Free energy of the Ising antiferromagnet in a field on a two-dimensional net with coordination 2 and 4

The infinite net has sites A, B, C and D in each cell (x,y). The bonds are A–B, A–B(−1,0), A–D, A–D(0,−1), B–C, B–D, C–D and their translates, where a bare letter means cell 0. Each site has a spin + or −, and δᵢⱼ is 1 for equal spins and 0 otherwise, while uᵢ is 1 for + and 0 for −. The Boltzmann weight has a factor (1/4)^δᵢⱼ for each bond and 4^uᵢ for each site. Up to a shift of the energy's zero, that is H = −ΣJσᵢσⱼ − hΣσᵢ with βJ = −0.693 and βh = 0.693. Z sums these weights on a box of N sites with free boundaries. Bound p = lim (ln Z)/N, which is −βf per site.

Bounds are rounded outwards (lower ones down, upper ones up). Gaps and percentages come from the printed numbers.

Give the states +, − independent probabilities (120/121, 1/121) on A; (2/13, 11/13) on B and D; (24/25, 1/25) on C. By Gibbs–Bogoliubov, p is at least any state's entropy plus its mean log weight, here 0.26861 + 0.43525 ln(1/4) + 0.56486 ln 4, so p ≥ 0.4482.

Order the sites by y, then x, then letter, and write the weight as a product of one factor W per site, which depends on that site and on a few earlier ones, its shield. Summing over the last site turns its W into a number R(shield), and so on backwards, so each site multiplies Z by between min R and max R. Moving a positive factor from some sites in one W to their translates in another leaves p unchanged, and can make R more even. Each site is numbered 0, and its shield 1, 2, … is the first k of its list, but always includes those before the semicolon, with which it interacts.
A: B(−1,0), D(0,−1); D(1,−1), D(−1,0), D(2,−1), D(−2,0), D(3,−1), D(−3,0), D(4,−1)
B: A; D(1,−1), D(2,−1), D(−1,0), D(3,−1), D(−2,0), D(4,−1), D(−3,0), D(5,−1)
C: B; A, D(−1,0), D(−2,0), D(1,−1), D(2,−1), D(−3,0), D(3,−1), D(−4,0)
D: C, B, A; D(−1,0), D(−2,0), D(1,−1), D(2,−1), D(−3,0), D(3,−1)

With nothing moved, only the sites that interact with site 0 matter.
A: W = (1/4)^(−u₀ + δ₀₁ + δ₀₂), so R(++) = R(+−) = R(−+) = 1/4 + 1 = 5/4, R(−−) = 4 + 1/16 = 65/16.
B: W = (1/4)^(−u₀ + δ₀₁), so R(+) = 2, R(−) = 4 + 1/4 = 17/4.
C: W = (1/4)^(−u₀ + δ₀₁), so R(+) = 2, R(−) = 4 + 1/4 = 17/4.
D: W = (1/4)^(−u₀ + δ₀₁ + δ₀₂ + δ₀₃), so R(++−) = R(+−+) = R(−++) = 2×1/4 = 1/2, R(−−−) = 4 + 1/64 = 257/64, and otherwise R = 17/16.
Hence 5/4 × 2 × 2 × 1/2 ≤ e^(4p) ≤ 65/16 × 17/4 × 17/4 × 257/64, and 0.229 ≤ p ≤ 1.422.

At k = 1, move factors from 2,3 of D to 0,1 of B; 1,2 of D to 0,1 of C; 1 of A to 0 of B; 2 of A to 0 of D; 1 of C to 0 of B; 3 of D to 0 of A; 2 of D to 0 of B and 1 of D to 0 of C.
A: W = (1/4)^(−u₀ + δ₀₁ + δ₀₂) · (5/3)^(u₁ + u₂) · (5/6)^u₀, so R(++) = 125/216 + 25/9 = 725/216, R(+−) = R(−+) = 25/18 + 5/12 = 65/36, R(−−) = 10/3 + 1/16 = 163/48.
B: W = (1/4)^(−u₀ + δ₀₁) · (3/2)^(−u₀ + δ₀₁) · (3/5)^u₀ · (5/8)^u₀, and R = 3/8 + 1 = 11/8 always.
C: W = (1/4)^(−u₀ + δ₀₁) · (8/5)^(u₁ + δ₀₁) · (7/9)^u₀, so R(+) = 448/225 + 8/5 = 808/225, R(−) = 28/9 + 2/5 = 158/45.
D: W = (1/4)^(−u₀ + δ₀₁ + δ₀₂ + δ₀₃) · (2/3)^(−u₂ + δ₂₃) · (5/8)^δ₁₂ · (3/5)^u₀ · (6/5)^u₃ · (9/7)^u₁, so R(+++) = 1.000, R(++−) = 0.4821, R(+−+) = 0.6171, R(+−−) = 0.5679, R(−++) = 0.1800 + 0.3000 = 0.4800, R(−+−) = 0.9938, R(−−+) = 0.4969, R(−−−) = 1 + 0.007 = 1.007.
Hence, rounding outwards, 65/36 × 11/8 × 158/45 × 0.4800 ≤ e^(4p) ≤ 163/48 × 11/8 × 808/225 × 1.007, and 0.357 ≤ p ≤ 0.707.

At k = 2, move factors from 1,2 of A to 0,2 of B; 2,3 of D to 0,1 of B; 1,2 of D to 0,1 of C; 1,3 of D to 0,2 of C; 1 of A to 0 of B; 2 of A to 0 of D; 2 of C to 0 of A and 1 of C to 0 of B.
A: W = (1/4)^(−u₀ + δ₀₁ + δ₀₂) · (3/5)^δ₁₂ · 2^(u₁ + u₂) · (4/3)^u₀, so R(++) = 4/5 + 12/5 = 16/5, R(+−) = R(−+) = 8/3 + 1/2 = 19/6, R(−−) = 16/5 + 3/80 = 259/80.
B: W = (1/4)^(−u₀ + δ₀₁) · (5/3)^(−u₀ + δ₀₂) · 2^(−u₀ + δ₀₁), so R(++) = 2, R(+−) = 3/5 + 5/3 = 34/15, R(−+) = 2 + 1/2 = 5/2, R(−−) = 6/5 + 5/6 = 61/30.
C: W = (1/4)^(−u₀ + δ₀₁) · (5/3)^(u₁ + δ₀₁ + δ₀₂) · (3/4)^u₂, so R(++) = 125/36 + 5/4 = 85/18, R(+−) = 2×25/9 = 50/9, R(−+) = 5 + 5/16 = 85/16, R(−−) = 4 + 25/36 = 169/36.
D: W = (1/4)^(−u₀ + δ₀₁ + δ₀₂ + δ₀₃) · (1/2)^(u₀ + δ₂₃) · (3/5)^(δ₁₂ + δ₁₃), so R(+++) = 0.0056 + 0.1800 = 0.1856, R(++−) = R(+−+) = 0.0750 + 0.1500 = 0.2250, R(+−−) = 0.2500 + 0.0313 = 0.2813, R(−++) = 0.0625 + 0.1250 = 0.1875, R(−+−) = R(−−+) = 0.3000 + 0.0375 = 0.3375, R(−−−) = 0.3600 + 0.0028 = 0.3628.
Hence, rounding outwards, 19/6 × 2 × 169/36 × 0.1856 ≤ e^(4p) ≤ 259/80 × 5/2 × 50/9 × 0.3629, and 0.427 ≤ p ≤ 0.699.

Next, arbitrary moved factors are optimized for each side separately, the lower one by a local search. The upper bound is then the Markov entropy decomposition, which replaces the entropy per site by that of a site given its shield. Gaps are relative to Δ = p − 0.1733, the gain over uniformly random states, which is 0.357 at the midpoint of the best bounds.
k | shield states | p ≥ | p ≤ | gap/Δ | time
1 | 16 | 0.486 | 0.642 | 44% | 0.2 s
2 | 20 | 0.516 | 0.557 | 11% | 0.2 s
3 | 32 | 0.519 | 0.551 | 9.0% | 0.2 s
4 | 64 | 0.525 | 0.537 | 3.4% | 0.3 s
5 | 128 | 0.5266 | 0.5345 | 2.2% | 0.3 s
6 | 256 | 0.5295 | 0.5318 | 0.64% | 0.5 s
7 | 512 | 0.5299 | 0.5312 | 0.36% | 1 s
8 | 1,024 | 0.53033 | 0.53081 | 0.13% | 4 s
9 | 2,048 | 0.53045 | 0.53068 | 0.064% | 18 s

The Bethe approximation, 0.6110, lies 22% of Δ above the best upper bound. At k = 7, the upper bound is 1.422 with nothing moved, 0.8371 with one-site factors, 0.5411 with pairs, 0.5321 with triples, 0.5313 with four-site factors and 0.5312 with all.

The local distribution that attains the k = 9 upper bound has, uncertified, ⟨δᵢⱼ⟩ = 0.306 and ⟨uᵢ⟩ = 0.582, against 0.249 and 0.565 in the product state. With the weight 4^(uᵢ) changed to w^(uᵢ), the bounds on p are these.
w | product state ≥ | k = 7 ≥ | k = 7 ≤
5/3 | −0.031 | 0.0431 | 0.0452
5/2 | 0.186 | 0.2630 | 0.2646
3 | 0.287 | 0.3650 | 0.3665
4 | 0.448 | 0.5299 | 0.5312
5 | 0.576 | 0.6613 | 0.6625
6 | 0.682 | 0.7708 | 0.7719
10 | 0.991 | 1.08848 | 1.08920